Klein–Gordon levels of a spinless particle in the cut-off Coulomb potential, from both sides

In the continuum in two dimensions (ħ = c = 1, unit mass), (E − V)²ψ = (1 − ∇²)ψ with V = −0.8/(r + 0.2). Bound the lowest positive E for m = 0, |m| = 1 and |m| = 2. Errors are relative to the binding energy 1 − E.

Bounds are rounded outwards (lower ones down, upper ones up). Errors come from the printed numbers.

In each sector, and for any φ(r), completing a square gives 1 − ∇² ≥ M = 1 + φ′ + (2|m| + 1)φ/r − φ². A solution needs (E − V)² ≥ M somewhere, and V ≤ 0, so E ≥ inf L with L = V + √M. From above, a trial energy E < 1 is at or above the level once ⟨(E − V)²⟩ ≥ 1 + ⟨p²⟩ in some state, so any reduced radial function u gives E ≤ ⟨V⟩ + √(1 + ⟨p²⟩ − ⟨V²⟩ + ⟨V⟩²). From a simple start, and with coefficients from convex optimization, each step adds the term that does best and can be rounded and proved in interval arithmetic, with near ties going to the shorter formula. A few of the others, picked by rank, are compared with it, using unrounded and uncertified optima. The tables give L at a few radii, the lower bound's error, and the time to round and prove it. Errors are measured from the middle of a validated node count's interval.

Take m = 0.
1. With φ = 0.97, M = 0.97/r + 0.0591 and L ≥ 0.206, tightest at r ≈ 0.24.
2. Adding r/√(0.04 + r²) removes 69% of the error. That gain would be 79% as large with e^(−10r) and 19% with r/(1 + r). With φ = 0.3 + 0.65r/√(0.04 + r²), M = 0.3/r + 0.91 + 1.3/√(0.04 + r²) − 0.39r/√(0.04 + r²) − 0.4225r²/(0.04 + r²) − 0.65r²/(0.04 + r²)^(3/2) and L ≥ 0.31, tightest at r ≈ 0.095, 0.31 and ∞.
3. Adding r/(1 + r²) removes 72% of the error. That gain would be 99% as large with r e^(−r) and 36% with r/√(1 + r²). With φ = 0.313 + 0.626r/√(0.04 + r²) + 0.134r/(1 + r²), φ′ + φ/r = 0.313/r + 3.13(2 + 25r²)/(1 + 25r²)^(3/2) + 0.268/(1 + r²)² and L ≥ 0.343, tightest at r ≈ 0.098, 0.34, 1.6 and ∞.
4. Adding r e^(−50r) removes 64% of the error. That gain would be 77% as large with r/(0.0004 + r²) and 22% with 1/(1 + r). With φ = 0.23 + 0.704r/√(0.04 + r²) + 0.13r/(1 + r²) − 9.5r e^(−50r), φ′ + φ/r = 0.23/r + 3.52(2 + 25r²)/(1 + 25r²)^(3/2) + 0.26/(1 + r²)² + (475r − 19)e^(−50r) and L ≥ 0.3512, tightest at r ≈ 0.028, 0.11, 0.37 and 1.5.
A node count gives 0.3558479 < E < 0.3558480.
step | L(0.05) | L(0.23) | L(0.62) | L(1.4) | L(3) | error | time
1 | 1.211 | 0.208 | 0.299 | 0.367 | 0.368 | 23% | 20 ms
2 | 0.393 | 0.314 | 0.340 | 0.390 | 0.396 | 7.1% | 0.1 s
3 | 0.433 | 0.348 | 0.350 | 0.345 | 0.350 | 2.0% | 0.2 s
4 | 0.3696 | 0.3568 | 0.3552 | 0.3513 | 0.3589 | 0.72% | 0.3 s
u = √r e^(−0.93r) has ⟨p²⟩ = 0.8649, ⟨V⟩ ≈ −0.88438 and ⟨V²⟩ ≈ 1.09850, so the root is about 1.24440 and E ≤ 0.3601 (0.66%). u = √r e^(−0.98√(r² + 0.0225)) has ⟨p²⟩ ≈ 0.8811485, ⟨V⟩ ≈ −0.8983347 and ⟨V²⟩ ≈ 1.1149320, so the root is about 1.2542814 and E ≤ 0.355947 (0.015%). The Schrödinger level, near 0.5108 with its rest mass, is too high by about 24%.

Take |m| = 1. As V ≥ −0.8/r, N = ½ + √(1 − 0.64) ≈ 1.10000 gives E ≥ N/√(N² + 0.64) ≥ 0.808 (42%).
1. With φ = 0.54, M = 1.62/r + 0.7084 and L ≥ 0.841, tightest at r = ∞.
2. Adding 1/(2 + r) removes 98% of the error. That gain would be 99% as large with r/(1 + r). With φ = 0.497 + 0.185/(2 + r), M = 1.491/r + 0.752991 + 0.555/(r(2 + r)) − 0.18389/(2 + r) − 0.219225/(2 + r)² and L ≥ 0.86409, tightest at r ≈ 1.0 and 4.1.
3. Adding r/(1 + r²) removes 36% of the error. That gain would be 55% as large with r/√(100 + r²). With φ = 0.5 + 0.12/(2 + r) + 0.031r/(1 + r²), M = 1.5/r + 0.75 + 0.36/(r(2 + r)) − 0.12/(2 + r) + 0.124/(1 + r²) − 0.031r/(1 + r²) − 0.1344/(2 + r)² − 0.00744r/((2 + r)(1 + r²)) − 0.062961r²/(1 + r²)² and L ≥ 0.86426, tightest at r ≈ 3.5.
A node count gives 0.8645655 < E < 0.8645656.
step | L(0.6) | L(1.7) | L(3.3) | L(5.5) | L(9) | error | time
1 | 0.846 | 0.868 | 0.867 | 0.861 | 0.856 | 17% | 20 ms
2 | 0.86832 | 0.86447 | 0.86415 | 0.86420 | 0.86474 | 0.35% | 70 ms
3 | 0.86513 | 0.86455 | 0.86426 | 0.86436 | 0.86465 | 0.23% | 0.1 s
u = r^(3/2) e^(−0.53r) has ⟨p²⟩ = 0.2809, ⟨V⟩ ≈ −0.2570997 and ⟨V²⟩ ≈ 0.0887825, so the root is about 1.1217031 and E ≤ 0.864604 (0.028%). u = r^1.48 e^(−0.523r) has ⟨p²⟩ ≈ 0.2809971, ⟨V⟩ ≈ −0.2570157 and ⟨V²⟩ ≈ 0.0890629, so the root is about 1.1216021 and E ≤ 0.864587 (0.016%).

Take |m| = 2. As V ≥ −0.8/r, N = ½ + √(4 − 0.64) ≈ 2.33303 gives E ≥ N/√(N² + 0.64) ≥ 0.9459 (7.4%).
1. With φ = 0.346, M = 1.73/r + 0.880284 and L ≥ 0.9382, tightest at r = ∞.
2. Adding 1/(1 + r) removes 99.96% of the error. That gain would be 99.7% as large with r/(0.5 + r). With φ = 0.31322 + 0.0788/(1 + r), M = 1.5661/r + 0.9018932316 + 0.394/(r(1 + r)) − 0.049363472/(1 + r) − 0.08500944/(1 + r)² and L ≥ 0.9496223, tightest at r ≈ 9.0.
A node count gives 0.949626716 < E < 0.949626717.
step | L(3) | L(5.4) | L(8.7) | L(13) | L(20) | error | time
1 | 0.9570 | 0.9529 | 0.9489 | 0.9461 | 0.9436 | 23% | 20 ms
2 | 0.9496274 | 0.9496280 | 0.9496223 | 0.9496254 | 0.9496346 | 0.0088% | 90 ms
u = r^(5/2) e^(−0.32r) has ⟨p²⟩ = 64/625 = 0.1024, ⟨V⟩ ≈ −0.09925494 and ⟨V²⟩ ≈ 0.01208266, so the root is about 1.04888936 and E ≤ 0.9496345 (0.015%). u = r^2.44 e^(−0.314r) has ⟨p²⟩ ≈ 0.103519968, ⟨V⟩ ≈ −0.099754833 and ⟨V²⟩ ≈ 0.012268824, so the root is about 1.049381804 and E ≤ 0.94962698 (0.00052%).

Without the node counts, the best bounds above put the steps from one of these levels to the next between 0.5083 and 0.5134, and between 0.08503 and 0.08537.